# Bounds from the two-particle reduced Hamiltonian: 5 electrons in 5 orbitals of the radical CC[SiH]C

The radical C₃H₉Si (SMILES CC[SiH]C, with its heavy atoms numbered from the left). Bond lengths in Å: Si–C4 1.90; Si–H10 1.47. We keep 5 electrons in 5 localized ROHF/6-31G* orbitals of the doublet, and freeze the other 36. Filled in the mean field: 1 = σ(Si–C4), 2 = σ(Si–H10). Half filled: 3 = sp(Si). Empty: 4 = σ*(Si–C4), 5 = σ*(Si–H10). Only the repulsion integrals that round to at least 20 millihartree in size are kept, and the mean field of the others is included in h.

H = Σ h_pq E_pq + ½ Σ (pq|rs) (E_pq E_rs − δ_qr E_ps), where E_pq = a†_p↑ a_q↑ + a†_p↓ a_q↓. It is defined by these rounded integrals, in units of 10 millihartree, with h_pq = h_qp and (pq|rs) = (qp|rs) = (rs|pq). Any others are zero.
h11 = −201, h22 = −197, h33 = −148, h44 = −130, h55 = −129, h12 = −7, h14 = −6, h15 = −7, h24 = −7, h25 = −5, h34 = −2, h35 = −4, h45 = −7
(11|11) = 60, (11|22) = 27, (11|33) = 30, (11|44) = 47, (11|55) = 30, (22|22) = 58, (22|33) = 31, (22|44) = 30, (22|55) = 50, (33|33) = 41, (33|44) = 31, (33|55) = 32, (44|44) = 43, (44|55) = 31, (55|55) = 47
(13|13) = 2, (14|14) = 10, (15|15) = 2, (23|23) = 2, (24|24) = 2, (25|25) = 11, (34|34) = 3, (35|35) = 3, (45|45) = 2
(11|13) = −3, (11|14) = −6, (11|24) = 3, (11|25) = 4, (11|34) = 4, (11|35) = −2, (11|45) = 3, (22|14) = 4, (22|15) = 4, (22|23) = −3, (22|25) = −7, (22|34) = −2, (22|35) = 5, (33|13) = 3, (33|14) = 4, (33|23) = 3, (33|25) = 4, (44|13) = −2, (44|14) = −4, (44|24) = 2, (44|25) = 4, (44|34) = 2, (44|45) = 2, (55|14) = 4, (55|15) = 3, (55|23) = −2, (55|25) = −6, (55|35) = 3
(13|14) = 2, (14|34) = −2, (23|25) = 3, (24|45) = 2, (25|35) = −2

Proved bounds are rounded outwards, and the gaps between them come from the printed numbers. Means, estimates and other approximate numbers below are rounded one at a time, so a list of them can miss its exact total in the last digit, and one that shows as zero may just be small. The bounds and gains that are used to compare choices come from unrounded coefficients, so a proof with rounded ones can differ from them. Choices that are combined are tuned again together, so their gains do not simply add.

The aim is to bound the lowest energy E of 5 electrons from below, with a proof that diagonalizes only a two-particle matrix.

## A trial state

H is small enough to diagonalize numerically, so we use the ground state and its energy to choose a short trial state, allowing up to nine configurations and 36 determinants in all. For an upper bound, mix these configurations, where |22↑00⟩ means a†_1↑ a†_1↓ a†_2↑ a†_2↓ a†_3↑ acting on the vacuum, and so on:
φ1 = |22↑00⟩
φ2 = |20↑02⟩
φ3 = |02↑20⟩
φ4 = |2020↑⟩
φ5 = |↑2020⟩
φ6 = |022↑0⟩
The determinant |22↑00⟩ has the energy −2·201 − 2·197 − 148 + 60 + 58 + 4·27 + 2·30 + 2·31 − 2 − 2 = −600. By the Slater–Condon rules, the lower triangle of ⟨φi|H + 600|φj⟩ is
φ1: 0
φ2: 11, 134
φ3: 10, 0, 134
φ4: −3, 5, 0, 109
φ5: 2, 0, −2, 0, 100
φ6: −2, 0, 4, 0, 0, 116
Take ψ = 50 φ1 − 4 φ2 − 4 φ3 + 2 φ4 − φ5 + φ6. Then ⟨ψ|H + 600|ψ⟩ = −4588 and ⟨ψ|ψ⟩ = 2538, so E ≤ −600 − 4588/2538 ≤ −601.80.

## Putting every pair in the lowest pair state

Each of N particles belongs to N − 1 pairs, so H is the sum over all pairs of M/(N − 1), where M = h(1) + h(2) + (N − 1) v(1, 2) is Coleman's reduced Hamiltonian for two particles, and v is the repulsion. If M's lowest eigenvalue is m, then M − m is a sum of projectors on pair states, each of which contributes the square of an operator that removes a pair. There are N(N − 1)/2 pairs, so E ≥ N m/2.

Write s12 for the singlet pair state of orbitals 1 and 2, t12 for their triplets, and so on. The diagonal of M is 2 h_pp + (N − 1)(pp|pp) for s_pp, and h_pp + h_qq + (N − 1)((pp|qq) ± (pq|pq)) for s_pq and t_pq. All eigenvalues below include the off-diagonal elements too, and were bounded in exact arithmetic.

With N = 5 electrons, the diagonal is
s11 −162, s12 −290, s13 −221, s14 −103, s15 −202, s22 −162, s23 −213, s24 −199, s25 −82, s33 −132, s34 −142, s35 −137, s44 −88, s45 −127, s55 −70
t12 −290, t13 −237, t14 −183, t15 −218, t23 −229, t24 −215, t25 −170, t34 −166, t35 −161, t45 −143
Its lowest singlet and triplet eigenvalues are at least −294.04 and −293.71, so E ≥ −2.5·294.04 = −735.1.

The same can be done with the 5 holes. The completely filled state has the energy −79. Holes repel each other as electrons do, and their one-particle matrix is minus the Fock matrix of that state, h′_pq = −h_pq − Σ_r (2 (pq|rr) − (pr|rq)):
h′11 = −113, h′22 = −122, h′33 = −131, h′44 = −174, h′55 = −186, h′12 = 7, h′13 = 2, h′14 = −8, h′15 = −4, h′23 = 2, h′24 = −1, h′25 = −4, h′34 = −2, h′35 = −2, h′45 = −1

With N = 5 holes, the diagonal is
s11 14, s12 −127, s13 −116, s14 −59, s15 −171, s22 −12, s23 −121, s24 −168, s25 −64, s33 −98, s34 −169, s35 −177, s44 −176, s45 −228, s55 −184
t12 −127, t13 −132, t14 −139, t15 −187, t23 −137, t24 −184, t25 −152, t34 −193, t35 −201, t45 −244
Its lowest singlet and triplet eigenvalues are at least −236.92 and −245.78, so E ≥ −79 − 2.5·245.78 = −693.45.

Holes do better, so go on with holes. The bound is still about 91.7 below the upper bound.

## Limits on how the pairs can be distributed

From now on let s12 and t12 also stand for the mean numbers of hole pairs in those states, and n1 for the mean number of holes in orbital 1. Counting pairs gives 4 n1 = 2 s11 + Σ_q (s1q + t1q), over q ≠ 1. The bound lets all 10 pairs sit in one state, which fermions can't do. None of these quantities can be negative:
- 4 − Σ s, summed over all singlet states, which is half the excess of the total spin squared over its least value.
- 1 − n_p + s_pp, 2 − n_p − n_q + 2 s_pq and 6 − 3 n_p − 3 n_q + 2 t_pq, from squaring the operators that add a pair of holes (the D condition).
- n_p − 2 s_pp, n_p + s_pq − t_pq and 3 n_p − 3 s_pq − t_pq, from squaring the operators that flip a spin in p, or move a particle from p to q without or with a spin matrix (the G condition).
Subtracting any positive multiples of them from H only lowers it, and changes only the diagonal of M and a constant. Subtracting x s_pq or x t_pq lowers that element by 4x, and subtracting x n_p lowers each element by x for each of its particles in p.

Optimizing all 71 quantities together shows that they could raise the bound to about −633.38 (computed, not proved), and we look for a short proof that comes close to that. We add a few quantities at a time, and stop when the rest would close little of the gap to the upper bound.

## Round 1

The bound so far would be reached by about these numbers of pairs, after sharing out any under 0.1 among the rest:
t15 = 0.2, t45 = 9.8
They imply n ≈ (0.05, 0.00, 0.00, 2.45, 2.50), against (0.01, 0.02, 1.00, 1.99, 1.99) in ψ. That puts more than two holes in orbitals 4 and 5. By itself a quantity can help only if it is negative for these numbers, and it can be used most heavily if it is nearly zero in ψ. Each table has a selection of the quantities not yet subtracted. Of those that are clearly negative, it has up to seven that are most negative compared with their effect on M, and any with Σ s. Of those that are clearly positive, it has the one that is smallest in ψ. The last column is what each quantity would add alone, with the best multiples (computed, not proved).

| quantity | for these numbers | in ψ | gain |
| --- | --- | --- | --- |
| 4 − Σ s | 4.00 | 0.00 | 0.0 |
| 1 − n4 + s44 | −1.45 | 0.01 | 22.8 |
| 1 − n5 + s55 | −1.50 | 0.01 | 19.9 |
| 2 − n4 − n5 + 2 s45 | −2.95 | 0.00 | 3.6 |
| n4 + s45 − t45 | −7.35 | 0.01 | 8.7 |
| 3 n4 − 3 s45 − t45 | −2.45 | 0.04 | 16.8 |
| n5 + s45 − t45 | −7.30 | 0.01 | 8.7 |
| 3 n5 − 3 s45 − t45 | −2.30 | 0.04 | 11.9 |

Optimizing these together, and leaving out those that add little, leads us to subtract
2.2(4 − Σ s) + 14.1(2 − n4 − n5 + 2 s45) + 7.6(3 n4 − 3 s45 − t45) + 4.9(3 n5 − 3 s45 − t45)

This leaves the constant 37 to pay, and the diagonal of M becomes
s11 22.8, s12 −118.2, s13 −107.2, s14 −58.9, s15 −162.8, s22 −3.2, s23 −112.2, s24 −167.9, s25 −55.8, s33 −89.2, s34 −168.9, s35 −168.8, s44 −184.6, s45 −191.3, s55 −176.4
t12 −127, t13 −132, t14 −147.7, t15 −187.6, t23 −137, t24 −192.7, t25 −152.6, t34 −201.7, t35 −201.6, t45 −203.3
Its lowest singlet and triplet eigenvalues are at least −211.17 and −211.17, so E ≥ −79 − 2.5·211.17 − 37 = −643.925.

## Round 2

The bound so far would be reached by about these numbers of pairs, after sharing out any under 0.1 among the rest:
s15 = 0.21, s25 = 0.11, s44 = 1.58, s45 = 1.07, s55 = 1, t15 = 0.95, t24 = 0.53, t34 = 0.45, t35 = 0.97, t45 = 3.13
They imply n ≈ (0.29, 0.16, 0.36, 2.09, 2.11).

| quantity | for these numbers | in ψ | gain |
| --- | --- | --- | --- |
| n2 − 2 s22 | 0.16 | 0.00 | 0.0 |
| n4 − 2 s44 | −1.08 | 0.00 | 1.1 |
| 6 − 3 n1 − 3 n4 + 2 t14 | −1.13 | 0.00 | 4.3 |
| n1 + s15 − t15 | −0.45 | 0.00 | 0.3 |
| 3 n1 − 3 s15 − t15 | −0.71 | 0.00 | 1.4 |
| 6 − 3 n2 − 3 n5 + 2 t25 | −0.81 | 0.00 | 2.4 |
| 2 − n3 − n5 + 2 s35 | −0.47 | 0.01 | 1.0 |
| n3 + s35 − t35 | −0.62 | 0.01 | 0.4 |

Optimizing these together with the ones subtracted earlier, and leaving out those that add little, leads us to subtract, in all,
4.7(6 − 3 n1 − 3 n4 + 2 t14) + 3.4(n1 + s15 − t15) + 3.9(3 n1 − 3 s15 − t15) + 6(6 − 3 n2 − 3 n5 + 2 t25) + 2.4(2 − n3 − n5 + 2 s35) + 9.9(2 − n4 − n5 + 2 s45) + 5.1(3 n4 − 3 s45 − t45) + 4.1(3 n5 − 3 s45 − t45)

This leaves the constant 88.8 to pay, and the diagonal of M becomes
s11 12, s12 −110, s13 −114.6, s14 −51.3, s15 −120.8, s22 24, s23 −100.6, s24 −141.3, s25 −28, s33 −93.2, s34 −157.9, s35 −175.8, s44 −158.6, s45 −170.1, s55 −148
t12 −110, t13 −130.6, t14 −168.9, t15 −140.8, t23 −116.6, t24 −157.3, t25 −164, t34 −181.9, t35 −180.6, t45 −180.5
Its lowest singlet and triplet eigenvalues are at least −187.16 and −187.17, so E ≥ −79 − 2.5·187.17 − 88.8 = −635.725.

## Where the slack is

As we saw, all the quantities together give about −633.38. They only change the diagonal of M. The full D, Q and G conditions, whose squares also mix different orbitals, would give about −602.17 with the same limit on the spin (both computed, not proved).

The lower bound is at most 33.93 below the upper bound. Evaluating each nonnegative part in ψ shows where that slack lies.

| part | slack |
| --- | --- |
| 4.7(6 − 3 n1 − 3 n4 + 2 t14) | 0.01 |
| 3.4(n1 + s15 − t15) | 0.00 |
| 3.9(3 n1 − 3 s15 − t15) | 0.00 |
| 6(6 − 3 n2 − 3 n5 + 2 t25) | 0.00 |
| 2.4(2 − n3 − n5 + 2 s35) | 0.02 |
| 9.9(2 − n4 − n5 + 2 s45) | 0.00 |
| 5.1(3 n4 − 3 s45 − t45) | 0.22 |
| 4.1(3 n5 − 3 s45 − t45) | 0.17 |
| the pairs above the lowest eigenvalue of M | 33.51 |

## Result

So, rounding outwards, −635.73 ≤ E ≤ −601.80 is proved for this Hamiltonian. The window is 33.93 wide (about 339 millihartree). Diagonalizing in floating point gives E ≈ −602.00, which isn't part of the proof.

# The same method for 5 electrons in 5 orbitals of the radical CC[SiH]C with its Si–C4 bond stretched to 4.00 Å

The radical C₃H₉Si (SMILES CC[SiH]C, with its heavy atoms numbered from the left), with its Si–C4 bond stretched from 1.90 to 4.00 Å. Bond lengths in Å: Si–H10 1.47. We keep 5 electrons in 5 localized ROHF/6-31G* orbitals of the doublet, and freeze the other 36. Filled in the mean field: 1 = sp(Si), 2 = σ(Si–H10). Half filled: 3 = sp(C4). Empty: 4 = p(Si), 5 = σ*(Si–H10).

H = Σ h_pq E_pq + ½ Σ (pq|rs) (E_pq E_rs − δ_qr E_ps), where E_pq = a†_p↑ a_q↑ + a†_p↓ a_q↓. It is defined by these rounded integrals, in units of 10 millihartree, with h_pq = h_qp and (pq|rs) = (qp|rs) = (rs|pq). Any others are zero.
h11 = −155, h22 = −182, h33 = −101, h44 = −135, h55 = −116, h12 = −13, h13 = 2, h14 = 3, h15 = −9, h34 = 3, h35 = 1, h45 = 1
(11|11) = 44, (11|22) = 29, (11|33) = 17, (11|44) = 36, (11|55) = 32, (22|22) = 59, (22|33) = 13, (22|44) = 32, (22|55) = 49, (33|33) = 59, (33|44) = 15, (33|55) = 13, (44|44) = 38, (44|55) = 33, (55|55) = 46
(12|12) = 1, (14|14) = 7, (15|15) = 3, (24|24) = 2, (25|25) = 12, (45|45) = 2
(11|12) = 1, (11|13) = −2, (11|15) = −1, (11|25) = 5, (11|34) = −1, (22|12) = 2, (22|13) = −1, (22|15) = 6, (22|23) = 1, (22|25) = −9, (22|34) = −1, (22|35) = −1, (33|13) = 2, (33|14) = −2, (33|15) = −1, (33|23) = −1, (33|25) = 1, (33|34) = 3, (33|35) = 1, (44|12) = 2, (44|13) = −1, (44|15) = 2, (44|25) = 4, (44|34) = −1, (55|12) = 1, (55|13) = −1, (55|15) = 3, (55|23) = 1, (55|25) = −6, (55|34) = −1
(12|15) = 1, (12|25) = 1, (14|24) = 2, (14|45) = 2, (15|25) = −1, (24|45) = 2

The aim is to bound the lowest energy E of 5 electrons from below, with a proof that diagonalizes only a two-particle matrix.

## A trial state

H is small enough to diagonalize numerically, so we use the ground state and its energy to choose a short trial state, allowing up to nine configurations and 36 determinants in all. For an upper bound, mix these configurations, where |↑↓↑02⟩ means a†_1↑ a†_2↓ a†_3↑ a†_5↑ a†_5↓ acting on the vacuum, and so on:
φ1 = |22↑00⟩
φ2 = |02↑20⟩
φ3 = |20↑02⟩
φ4 = |↑↓↑02⟩ − |↓↑↑02⟩
φ5 = |02↑02⟩
φ6 = |↑2↑↓0⟩ + |↑2↓↑0⟩ − 2|↓2↑↑0⟩
The determinant |22↑00⟩ has the energy −2·155 − 2·182 − 101 + 44 + 59 + 4·29 + 2·17 + 2·13 − 2·1 = −498. By the Slater–Condon rules, the lower triangle of ⟨φi|H + 498|φj⟩ is
φ1: 0
φ2: 7, 40
φ3: 12, 0, 127
φ4: 2, 0, −18, 214
φ5: 3, 2, 1, −16, 130
φ6: −3, −3, 0, 0, 0, 111
Take ψ = 50 φ1 − 8 φ2 − 5 φ3 − φ4 − φ5 + φ6. Then ⟨ψ|H + 498|ψ⟩ = −6332 and ⟨ψ|ψ⟩ = 2598, so E ≤ −498 − 6332/2598 ≤ −500.43.

## Putting every pair in the lowest pair state

All eigenvalues below include the off-diagonal elements too, and were bounded in exact arithmetic.

With N = 5 electrons, the diagonal is
s11 −134, s12 −217, s13 −188, s14 −118, s15 −131, s22 −128, s23 −231, s24 −181, s25 −54, s33 34, s34 −176, s35 −165, s44 −118, s45 −111, s55 −48
t12 −225, t13 −188, t14 −174, t15 −155, t23 −231, t24 −197, t25 −150, t34 −176, t35 −165, t45 −127
Its lowest singlet and triplet eigenvalues are at least −235.42 and −235.17, so E ≥ −2.5·235.42 = −588.55.

The same can be done with the 5 holes. The completely filled state has the energy −110. Holes repel each other as electrons do, and their one-particle matrix is minus the Fock matrix of that state, h′_pq = −h_pq − Σ_r (2 (pq|rr) − (pr|rq)):
h′11 = −106, h′22 = −108, h′33 = −74, h′44 = −124, h′55 = −167, h′12 = 5, h′13 = 4, h′14 = 1, h′15 = −4, h′23 = −2, h′25 = −2, h′34 = 1, h′45 = −1

With N = 5 holes, the diagonal is
s11 −36, s12 −94, s13 −112, s14 −58, s15 −133, s22 20, s23 −130, s24 −96, s25 −31, s33 88, s34 −138, s35 −189, s44 −96, s45 −151, s55 −150
t12 −102, t13 −112, t14 −114, t15 −157, t23 −130, t24 −112, t25 −127, t34 −138, t35 −189, t45 −167
Its lowest singlet and triplet eigenvalues are at least −190.56 and −190.45, so E ≥ −110 − 2.5·190.56 = −586.4.

Holes do better, so go on with holes. The bound is still about 86.0 below the upper bound.

## Limits on how the pairs can be distributed

From now on let s12 and t12 also stand for the mean numbers of hole pairs in those states, and n1 for the mean number of holes in orbital 1. Counting pairs gives 4 n1 = 2 s11 + Σ_q (s1q + t1q), over q ≠ 1. None of these quantities can be negative:
- 4 − Σ s, summed over all singlet states, which is half the excess of the total spin squared over its least value.
- 1 − n_p + s_pp, 2 − n_p − n_q + 2 s_pq and 6 − 3 n_p − 3 n_q + 2 t_pq, from squaring the operators that add a pair of holes (the D condition).
- n_p − 2 s_pp, n_p + s_pq − t_pq and 3 n_p − 3 s_pq − t_pq, from squaring the operators that flip a spin in p, or move a particle from p to q without or with a spin matrix (the G condition).
Subtracting x s_pq or x t_pq lowers that element by 4x, and subtracting x n_p lowers each element by x for each of its particles in p.

Optimizing all 71 quantities together shows that they could raise the bound to about −530.68 (computed, not proved), and we look for a short proof that comes close to that.

## Round 1

The bound so far would be reached by about these numbers of pairs, after sharing out any under 0.1 among the rest:
s13 = 0.13, s35 = 9.87
They imply n ≈ (0.03, 0.00, 2.50, 0.00, 2.47), against (0.05, 0.02, 1.00, 1.95, 1.98) in ψ. That puts more than two holes in orbitals 3 and 5. The last column is what each quantity would add alone, with the best multiples (computed, not proved).

| quantity | for these numbers | in ψ | gain |
| --- | --- | --- | --- |
| 4 − Σ s | −6.00 | 0.00 | 0.2 |
| 1 − n3 + s33 | −1.50 | 0.00 | 24.0 |
| 1 − n5 + s55 | −1.47 | 0.01 | 9.1 |
| n5 − 2 s55 | 2.47 | 0.00 | 0.0 |
| 6 − 3 n1 − 3 n3 + 2 t13 | −1.60 | 2.92 | 5.2 |
| 6 − 3 n3 − 3 n5 + 2 t35 | −8.90 | 0.03 | 0.1 |
| 3 n3 − 3 s35 − t35 | −22.11 | 0.03 | 22.1 |
| 3 n5 − 3 s35 − t35 | −22.21 | 2.97 | 6.1 |

Optimizing these together, and leaving out those that add little, leads us to subtract
19.4(1 − n3 + s33) + 76(1 − n5 + s55) + 34.2(n5 − 2 s55)

This leaves the constant 95.4 to pay, and the diagonal of M becomes
s11 −36, s12 −94, s13 −92.6, s14 −58, s15 −91.2, s22 20, s23 −110.6, s24 −96, s25 10.8, s33 49.2, s34 −118.6, s35 −127.8, s44 −96, s45 −109.2, s55 −96.8
t12 −102, t13 −92.6, t14 −114, t15 −115.2, t23 −110.6, t24 −112, t25 −85.2, t34 −118.6, t35 −127.8, t45 −125.2
Its lowest singlet and triplet eigenvalues are at least −133.32 and −133.31, so E ≥ −110 − 2.5·133.32 − 95.4 = −538.7.

## Round 2

The bound so far would be reached by about these numbers of pairs, after sharing out any under 0.1 among the rest:
s11 = 0.14, s12 = 0.96, s13 = 0.26, s15 = 0.82, s22 = 0.18, s23 = 0.11, s24 = 0.21, s34 = 0.32, s35 = 2.37, s45 = 0.5, s55 = 1.03, t12 = 0.23, t14 = 0.16, t15 = 0.48, t24 = 0.22, t25 = 0.12, t35 = 0.91, t45 = 0.98
They imply n ≈ (0.80, 0.55, 0.99, 0.60, 2.06).

| quantity | for these numbers | in ψ | gain |
| --- | --- | --- | --- |
| 4 − Σ s | −2.90 | 0.00 | 0.2 |
| 3 n2 − 3 s12 − t12 | −1.45 | 0.06 | 0.6 |
| 6 − 3 n1 − 3 n5 + 2 t15 | −1.61 | 0.06 | 0.4 |
| n2 + s24 − t24 | 0.54 | 0.00 | 0.0 |
| 6 − 3 n2 − 3 n5 + 2 t25 | −1.60 | 0.00 | 2.5 |
| 6 − 3 n3 − 3 n5 + 2 t35 | −1.34 | 0.03 | 0.0 |
| 3 n3 − 3 s35 − t35 | −5.04 | 0.03 | 0.5 |
| 3 n5 − 3 s35 − t35 | −1.84 | 2.97 | 0.1 |

Optimizing these together with the ones subtracted earlier, and leaving out those that add little, leads us to subtract, in all,
17.9(1 − n3 + s33) + 65.9(1 − n5 + s55) + 27.6(n5 − 2 s55) + 2.9(6 − 3 n2 − 3 n5 + 2 t25) + 0.5(3 n3 − 3 s35 − t35)

This leaves the constant 101.2 to pay, and the diagonal of M becomes
s11 −36, s12 −85.3, s13 −95.6, s14 −58, s15 −86, s22 37.4, s23 −104.9, s24 −87.3, s25 24.7, s33 49.2, s34 −121.6, s35 −119.6, s44 −96, s45 −104, s55 −98.8
t12 −93.3, t13 −95.6, t14 −114, t15 −110, t23 −104.9, t24 −103.3, t25 −94.5, t34 −121.6, t35 −123.6, t45 −120
Its lowest singlet and triplet eigenvalues are at least −129.72 and −129.7, so E ≥ −110 − 2.5·129.72 − 101.2 = −535.5.

## Round 3

The bound so far would be reached by about these numbers of pairs, after sharing out any under 0.1 among the rest:
s11 = 0.11, s12 = 0.41, s15 = 0.46, s22 = 0.11, s34 = 0.36, s35 = 0.2, s55 = 1.03, t12 = 0.91, t13 = 0.38, t15 = 1.66, t25 = 0.96, t34 = 0.57, t35 = 2.53, t45 = 0.31
They imply n ≈ (1.01, 0.63, 1.01, 0.31, 2.05).

| quantity | for these numbers | in ψ | gain |
| --- | --- | --- | --- |
| 4 − Σ s | 1.32 | 0.00 | 0.0 |
| 2 − n2 − n5 + 2 s25 | −0.67 | 0.00 | 3.3 |
| n2 + s25 − t25 | −0.34 | 0.02 | 3.0 |
| 3 n4 − 3 s34 − t34 | −0.72 | 2.92 | 0.1 |
| 2 − n3 − n5 + 2 s35 | −0.66 | 0.01 | 1.1 |
| n3 + s35 − t35 | −1.32 | 0.01 | 1.1 |
| 2 − n4 − n5 + 2 s45 | −0.36 | 0.00 | 0.1 |
| 6 − 3 n4 − 3 n5 + 2 t45 | −0.45 | 0.00 | 0.1 |

Optimizing these together with the ones subtracted earlier, and leaving out those that add little, leads us to subtract, in all,
21.6(1 − n3 + s33) + 9.7(1 − n5 + s55) + 5.9(2 − n2 − n5 + 2 s25) + 10.1(6 − 3 n2 − 3 n5 + 2 t25) + 10.4(n2 + s25 − t25) + 0.7(3 n3 − 3 s35 − t35) + 1.4(2 − n4 − n5 + 2 s45)

This leaves the constant 106.5 to pay, and the diagonal of M becomes
s11 −36, s12 −68.2, s13 −92.5, s14 −56.6, s15 −85.7, s22 71.6, s23 −84.7, s24 −68.8, s25 −46.7, s33 40.6, s34 −117.1, s35 −113.8, s44 −93.2, s45 −113.5, s55 −94.2
t12 −76.2, t13 −92.5, t14 −112.6, t15 −109.7, t23 −84.7, t24 −84.8, t25 −93.1, t34 −117.1, t35 −119.4, t45 −118.3
Its lowest singlet and triplet eigenvalues are at least −125.77 and −125.73, so E ≥ −110 − 2.5·125.77 − 106.5 = −530.925.

## Where the slack is

As we saw, all the quantities together give about −530.68. They only change the diagonal of M. The full D, Q and G conditions, whose squares also mix different orbitals, would give about −500.89 with the same limit on the spin (both computed, not proved).

The lower bound is at most 30.50 below the upper bound.

| part | slack |
| --- | --- |
| 21.6(1 − n3 + s33) | 0.00 |
| 9.7(1 − n5 + s55) | 0.10 |
| 5.9(2 − n2 − n5 + 2 s25) | 0.01 |
| 10.1(6 − 3 n2 − 3 n5 + 2 t25) | 0.05 |
| 10.4(n2 + s25 − t25) | 0.21 |
| 0.7(3 n3 − 3 s35 − t35) | 0.02 |
| 1.4(2 − n4 − n5 + 2 s45) | 0.00 |
| the pairs above the lowest eigenvalue of M | 30.10 |
| rounding of the total and of the rows above | 0.01 |

## Result

So, rounding outwards, −530.93 ≤ E ≤ −500.43 is proved for this Hamiltonian. The window is 30.50 wide (about 305 millihartree). Diagonalizing in floating point gives E ≈ −500.63, which isn't part of the proof.